Young-diagram inequalities for the SU(4) polyacene strip

For each n ∈ ℤ, the sites aₙ, bₙ, cₙ and dₙ have four states (colours), P swaps two sites, and

H = Σₙ [4 [P(aₙ, cₙ) + P(bₙ, dₙ) + P(cₙ, aₙ₊₁) + P(dₙ, bₙ₊₁)] + 3 P(aₙ, bₙ)].

Bound the ground-state energy per cell, e, in exact rationals.

Bounds are rounded outwards (lower ones down, upper ones up), but values after ≈ are rounded to the nearest. The gap and percentages come from the printed bounds.

Averaged over n, let x = ⟨P(aₙ, cₙ) + P(bₙ, dₙ) + P(cₙ, aₙ₊₁) + P(dₙ, bₙ₊₁)⟩/4 and y = ⟨P(aₙ, bₙ)⟩, so that e = 16x + 3y. A block here is two groups of sites, with one coupling inside each and one between them. The sum P(A) of all swaps in a group equals Σ(column − row) over the boxes of its Young diagram, which has at most four rows and is written by row lengths. The swaps across are P(A; B) = P(A ∪ B) − P(A) − P(B), and α⊗β → γ gives the diagrams of A, B and A ∪ B. A block's lowest level, averaged over its images under the lattice's symmetries, is a linear inequality on the means, and a linear program combines these.

Single bonds give x ≥ −1 and y ≥ −1, so e ≥ −16 − 3 = −19. Such blocks of three, four, five or six gain nothing in x and y alone.

Bring in the uncoupled p = ⟨P(aₙ, aₙ₊₁) + P(bₙ, bₙ₊₁)⟩/2, which must cancel in the end:
- P(a₁, c₁, b₂, c₂; a₂) is least for [211]⊗[1] → [2111], at −5 + 2 = −3, so 2x + y + p ≥ −3.
- 2P(a₁, a₂; c₁) − P(a₁, a₂) is least for [11]⊗[1] → [111], at 2(−3 + 1) − (−1) = −3, tied with [2]⊗[1] → [21], so 4x − p ≥ −3.
Then e = (8/3)(2x + y + p) + (8/3)(4x − p) + (1/3)y ≥ −8 − 8 − 1/3 = −49/3 ≈ −16.3333. An optimal point is x = −5/6, y = −1, p = −1/3.

All two-group blocks of up to six among seven consecutive sites (ordered a₁, b₁, c₁, d₁, a₂, …), with 10 unknowns, give e ≥ −177/11 ≈ −16.0909 from 6 inequalities, a separate certificate that is not printed. The uncoupled p was picked with hindsight, by trying subsets of the means in this program's certificate.

From above, take products of antisymmetrized blocks. A swap is −1 inside one, and between blocks its mean is the chance of equal colours. Periods of 1, 2 and 3 cells were searched.
- Single sites, repeated every cell: give colour 1 to a₁, d₁ and colour 2 to b₁, c₁. Then x = 0 and y = 0, so e ≤ 0.
- Pairs, repeated every two cells: antisymmetrize a₁c₁ in colours {1, 2}, b₁d₁ in colours {3, 4}, a₂c₂ in colours {3, 4} and b₂d₂ in colours {1, 2}. Then x = (−4×1 + 4×0)/8 = −1/2 and y = 0, so e ≤ −8.
- Up to four sites, repeated every two cells: antisymmetrize a₁c₁a₂c₂ in a singlet and b₁d₁b₂d₂ in a singlet. Then x = (−6×1 + 2×1/4)/8 = −11/16 and y = 1/4, so e ≤ −41/4 = −10.25.

Numerically, weighted clusters of 8 sites certify e ≥ −15.862 (0.7 s for the best cluster tried), and a matrix-product state of bond dimension 32 certifies e ≤ −13.244 (5 s). The gap between the rational bounds −177/11 (from all two-group blocks) and −41/4 is 5.84, about 32% of the best upper bound's depth below the infinite-temperature energy of 4.75.

The matrix-product state has x = −0.700, y = −0.679 and p = 0.044 (uncertified).